18 free fermions in a polyomino of 13 squares

· A · · ·
B C D E F
G H I J ·
· K L M ·

A to M are unit squares. Spinless fermions fill the lowest 18 levels λₙ of the continuum −∇² in their union, which has hard walls. Bound each level and the total energy. Is Weyl's two-term formula a bound?

Bounds are rounded outwards (lower ones down, upper ones up). Gaps and percentages come from the printed numbers.

With area 13, the Li–Yau bound on the sum is 2π×18²/13 ≥ 156.5. Cutting the region into rectangles, and freeing each side that isn't entirely wall, lowers every level. A rectangle's levels are π² times the sum of (half-waves/length)² along x and y:

piece | size | hard on | levels/π²
A | 1×1 | left, right, top | 1 + (1/2)² = 5/4; too high: 1 + (3/2)² = 13/4
BG | 1×2 | left, bottom, top | (1/2)² + (1/2)² = 1/2; (1/2)² + 1 = 5/4; too high: (1/2)² + (3/2)² = 5/2
CDEHIJKLM | 3×3 | bottom | 0 + (1/6)² = 1/36; (1/3)² + (1/6)² = 5/36; 0 + (1/2)² = 1/4; (1/3)² + (1/2)² = 13/36; (2/3)² + (1/6)² = 17/36; 0 + (5/6)² = 25/36; (2/3)² + (1/2)² = 25/36; (1/3)² + (5/6)² = 29/36; 1 + (1/6)² = 37/36; (2/3)² + (5/6)² = 41/36; 1 + (1/2)² = 5/4; 0 + (7/6)² = 49/36; (1/3)² + (7/6)² = 53/36; 1 + (5/6)² = 61/36; too high: (2/3)² + (7/6)² = 65/36
F | 1×1 | right, bottom, top | (1/2)² + 1 = 5/4; too high: (3/2)² + 1 = 13/4

Hard partitions raise every level:

piece | size | levels/π²
A, F | 1×1 | 1 + 1 = 2; too high: 1 + 2² = 5
BG | 1×2 | 1 + (1/2)² = 5/4; 1 + 1 = 2; too high: 1 + (3/2)² = 13/4
CDEHIJKLM | 3×3 | (1/3)² + (1/3)² = 2/9; (1/3)² + (2/3)² = 5/9; (2/3)² + (1/3)² = 5/9; (2/3)² + (2/3)² = 8/9; (1/3)² + 1 = 10/9; 1 + (1/3)² = 10/9; (2/3)² + 1 = 13/9; 1 + (2/3)² = 13/9; (1/3)² + (4/3)² = 17/9; (4/3)² + (1/3)² = 17/9; 1 + 1 = 2; (2/3)² + (4/3)² = 20/9; (4/3)² + (2/3)² = 20/9; 1 + (4/3)² = 25/9; (4/3)² + 1 = 25/9; too high: (1/3)² + (5/3)² = 26/9

Crouzeix–Raviart levels μₙ on triangles of diameter at most h give 1/λₙ ≤ 1/μₙ + (0.1893h)² (Liu). This proves λ₂₀ ≥ 24.9, which lets the Lehmann–Goerisch method turn 19 piecewise polynomial Ritz functions into lower bounds. Level by level, there are four lower bounds and two upper ones:

n | ≥ cut | ≥ enclosing 5×4 box | ≥ Liu | ≥ Lehmann | ≤ Ritz | ≤ partitioned
1 | 0.27 | 1.01 | 1.86 | 1.8762 | 1.8763 | 2.20
2 | 1.37 | 2.19 | 3.85 | 3.8899 | 3.8900 | 5.49
3 | 2.46 | 2.86 | 5.17 | 5.2128 | 5.2129 | 5.49
4 | 3.56 | 4.04 | 6.72 | 6.7758 | 6.7759 | 8.78
5 | 4.66 | 4.16 | 7.79 | 7.9054 | 7.9055 | 10.97
6 | 4.93 | 5.94 | 9.53 | 9.6596 | 9.6598 | 10.97
7 | 6.85 | 6.02 | 10.67 | 10.7917 | 10.7918 | 12.34
8 | 6.85 | 6.93 | 11.61 | 11.7540 | 11.7541 | 14.26
9 | 7.95 | 7.13 | 12.22 | 12.4008 | 12.4009 | 14.26
10 | 10.14 | 8.78 | 14.29 | 14.5108 | 14.5110 | 18.65
11 | 11.24 | 9.10 | 14.86 | 15.0783 | 15.0785 | 18.65
12 | 12.33 | 10.26 | 15.35 | 15.6077 | 15.6079 | 19.74
13 | 12.33 | 10.48 | 17.19 | 17.4616 | 17.4621 | 19.74
14 | 12.33 | 11.44 | 18.33 | 18.6025 | 18.6034 | 19.74
15 | 12.33 | 11.86 | 19.35 | 19.7391 | 19.7393 | 19.74
16 | 13.43 | 12.33 | 20.15 | 20.5570 | 20.5585 | 21.94
17 | 14.53 | 13.42 | 20.70 | 21.1051 | 21.1065 | 21.94
18 | 16.72 | 14.82 | 22.97 | 23.4550 | 23.4669 | 27.42

Below, bracketing sums the cut and partitioned columns, and the finer Liu row and the last row sum theirs. The other rows are separate runs. Rows with a polynomial degree use Lehmann–Goerisch and Ritz, on meshes that are plain or graded towards the re-entrant corners. Liu's totals are compared with the last upper bound.

method | size | total ≥ | total ≤ | gap/upper | time
bracketing | 4 and 4 pieces | 154 | 273 | 44% | –
Liu, h = 0.50 | 294 edges | 190.4 | – | 19% | 50 ms
Liu, h = 0.13 | 4920 edges | 232.6 | – | 1.6% | 0.6 s
degree 2 | 87 functions | no bound, as Ritz value 19 is 28.47 | 259.1 | – | 5 ms
degree 3 | 208 functions | 220 | 238 | 7.6% | 20 ms
degree 3, graded | 616 functions | 229.8 | 237.3 | 3.2% | 40 ms
degree 5, graded | 2926 functions | 236.383 | 236.402 | 0.0080% | 0.2 s

With perimeter 18, Weyl's (13λ − 18√λ)/(4π) = n − 1/2 gives 2.80, 4.33, 5.73, 7.06, 8.35, 9.61, 10.8, 12.1, 13.3, 14.4, 15.6, 16.8, 17.9, 19.1, 20.2, 21.4, 22.5, 23.6. It is over 0.6% too high for n = 1, 2, 3, 4, 5, 8, 9, 11, 12, 13, 14, 15, 16 and 17 and over 0.6% too low for n = 10, so it bounds the levels from neither side. Its total is 246.